Two spin-½ fermions in a box, in one dimension

Two spin-½ fermions (ħ = m = 1) move in the continuum between hard walls at x = ±6. They have the Gaussian repulsion w(r) = 4 exp(−r²). E is the lowest singlet, and E′ the lowest triplet.

Bounds, including those on one-particle levels and Onsager's cost, are rounded outwards (lower ones down, upper ones up). Gaps come from the printed numbers.

The lowest one-particle levels are:
orbital | free wavenumber | energy | certified at least
1 | (1/12)π | 0.034 | 0.034
2 | (1/6)π | 0.137 | 0.137
3 | (1/4)π | 0.308 | 0.308
4 | (1/3)π | 0.548 | 0.548
5 | (5/12)π | 0.857 | 0.856
Dropping w gives E ≥ 2 × 0.034 = 0.068.

Onsager: w is positive definite, so the two particles with countercharges 0.2 and 0.2 at −2.5 and 2.5 have energy ≥ 0, self-terms included. In place of their repulsion, v gains 0.2w(|x + 2.5|) + 0.2w(|x − 2.5|), at a cost of ½(2 + 0.2² + 0.2²)w(0) + 0.04w(5) ≤ 4.161. The new levels give E ≥ 2 × 0.232 − 4.161 = −3.697, worse than dropping w.

A preliminary trial state gives E ≤ 0.2. Bazley's inequality w ≥ P[P(w + c)⁻¹P]⁻¹P − c holds for any projection P and shift c > 0. If P keeps the orbital products with energy under the cutoff 0.2 + c, all others stay at or above 0.2, and a finite matrix gives the bound. For the orbitals (1,1) alone, ⟨w⟩ ≈ 0.867 would become 1/10.50 − 0.05 ≈ 0.045 at c = 0.05. The cutoff 0.25 keeps (1,1) and (1,2), where 1/(w + 0.05) ≈ [[10.504, 0], [0, 8.041]]. From unrounded entries and orbital energies, H becomes [[0.1137, 0], [0, 0.2457]], which gives 0.113. The final trial state's main configurations in the first eight orbitals have these uncertified weights.
orbitals | energy | in that matrix's lowest state | in the final trial state
(1,1) | 2 × 0.034 = 0.068 | 1.0000 | 0.5528
(2,2) | 2 × 0.137 = 0.274 | left out | 0.2969
(1,3) | 0.034 + 0.308 = 0.342 | left out | 0.1319
(3,3) | 2 × 0.308 = 0.616 | left out | 0.0098
(2,4) | 0.137 + 0.548 = 0.685 | left out | 0.0061
(4,4) | 2 × 0.548 = 1.096 | left out | 0.0013
(3,5) | 0.308 + 0.856 = 1.164 | left out | 0.0009
all others | – | under 0.0005 | 0.0003

Rayleigh–Ritz gives upper bounds, and gaps are relative to w's effect, 0.125.
c | cutoff | states | lower | upper | gap | time
0.05 | 0.25 | 2 | 0.11 | 0.94 | 664% | 20 ms
0.3 | 0.5 | 5 | 0.182 | 0.205 | 18% | 20 ms
1 | 1.2 | 13 | 0.1926 | 0.1943 | 1.4% | 20 ms
3 | 3.2 | 35 | 0.19331 | 0.19351 | 0.16% | 20 ms
10 | 10.2 | 115 | 0.193405 | 0.193423 | 0.014% | 30 ms
At the fixed cutoff 3.2, c = 0.15 gives 0.19225, c = 1.5 gives 0.19319, c = 3 gives 0.19331 and c = 3.3 gives only the omitted states' 3.2 − 3.3 = −0.1. Altogether 0.193405 ≤ E ≤ 0.193423.

The same method encloses the other state.
state | bound without w | main orbitals and weight | lower | upper | minus E
lowest triplet | 0.171 | (1,2), 98% | 0.1947117 | 0.1947148 | [0.0012887, 0.0013098]

Other repulsions give:
w | E | E′ − E
0.4 exp(−r²) | [0.12812, 0.12813] | [0.04748, 0.04751]
exp(−r²) | [0.16201, 0.16202] | [0.01867, 0.01869]
2 exp(−r²) | [0.18073, 0.18074] | [0.00613, 0.00615]
6 exp(−r²) | [0.19925, 0.19926] | [0.00039, 0.00042]